Thermal magnetization of the spin-½ transverse-field Ising antiferromagnet on the diamond chain with cross bonds at T = 5

The infinite diamond chain with cross bonds has sites A, B and C in each cell (x). With a bare letter meaning cell 0, the bonds of type 1 are the translates of A–B, A–B(−1), A–C and A–C(−1); those of type 2 are the translates of B–C. Each site has Pauli matrices X, Y, Z, and H is the sum of XᵢXⱼ over bonds of type 1, (1/4) XᵢXⱼ over bonds of type 2 and −Zᵢ over sites. Bound ⟨Z₁⟩, where spin 1 is on A, in any equilibrium state at temperature T = 5 that has all of H's symmetries.

Bounds are rounded outwards (lower ones down, upper ones up), unless marked "about". Gaps come from the printed numbers.

In equilibrium no local operator a can lower the free energy, which gives the energy–entropy balance ⟨a†[H,a]⟩/T ≥ ⟨a†a⟩ ln(⟨a†a⟩/⟨aa†⟩). The right side is convex, and so at least its tangent (1 + t)⟨a†a⟩ − c⟨aa†⟩ whenever c ≥ eᵗ.

Number the nearby sites 2 = B, 3 = B(−1), 4 = C, 5 = C(−1), 6 = A(1). Then [H, X₁] = −2iY₁ and [H, Z₁] = −2iY₁X₂ − 2iY₁X₃ − 2iY₁X₄ − 2iY₁X₅, and so on. Symmetry, with complex conjugation, reduces the averages needed below to m₁ = ⟨Z₁⟩ and m₂ = ⟨X₁X₂⟩. Each inequality is scaled to whole numbers.

For a lower bound:
a = X₁ has ⟨a†a⟩ = 1, ⟨aa†⟩ = 1 and ⟨a†[H,a]⟩ = 2m₁, and with t = 0, c = 1 gives m₁ ≥ 0.
So m₁ ≥ 0.

For an upper bound:
a = X₁ − iY₁ has ⟨a†a⟩ = 2 + 2m₁, ⟨aa†⟩ = 2 − 2m₁ and ⟨a†[H,a]⟩ = 4 + 4m₁ − 8m₂, and with t = 1, c = 11/4 gives 23 − 87m₁ − 16m₂ ≥ 0.
As no m exceeds 1 in size, m₁ ≤ 13/29, about 0.448.

Imposing this for every a on k connected sites, at 12 equally spaced t up to ±1.1, with stationarity and positive density matrices on k + 1 sites, is a semidefinite program. Gaps are relative to a 14-site cluster's uncertified 0.19.
k | shapes of k sites | unknown averages | m₁ ≥ | m₁ ≤ | gap | time
1 | 2 | 8 | 0.083 | 0.357 | 144% | 0.4 s
2 | 2 | 37 | 0.130 | 0.259 | 68% | 0.3 s
3 | 4 | 143 | 0.148 | 0.236 | 46% | 4 s

At k = 3, the range is [−1.000, 1.000] without the balance inequalities, [0.148, 0.387] with only the negative t, [0.126, 0.236] with only the positive t, and [0.143, 0.238] with four t up to ±0.9. Leaving out stationarity gives [0.141, 0.241]. At other temperatures, with the t spaced to suit, it is [0.046, 0.054] at T = 20, [0.087, 0.112] at T = 10, [0.214, 0.458] at T = 5/2 and [0.230, 0.700] at T = 5/4.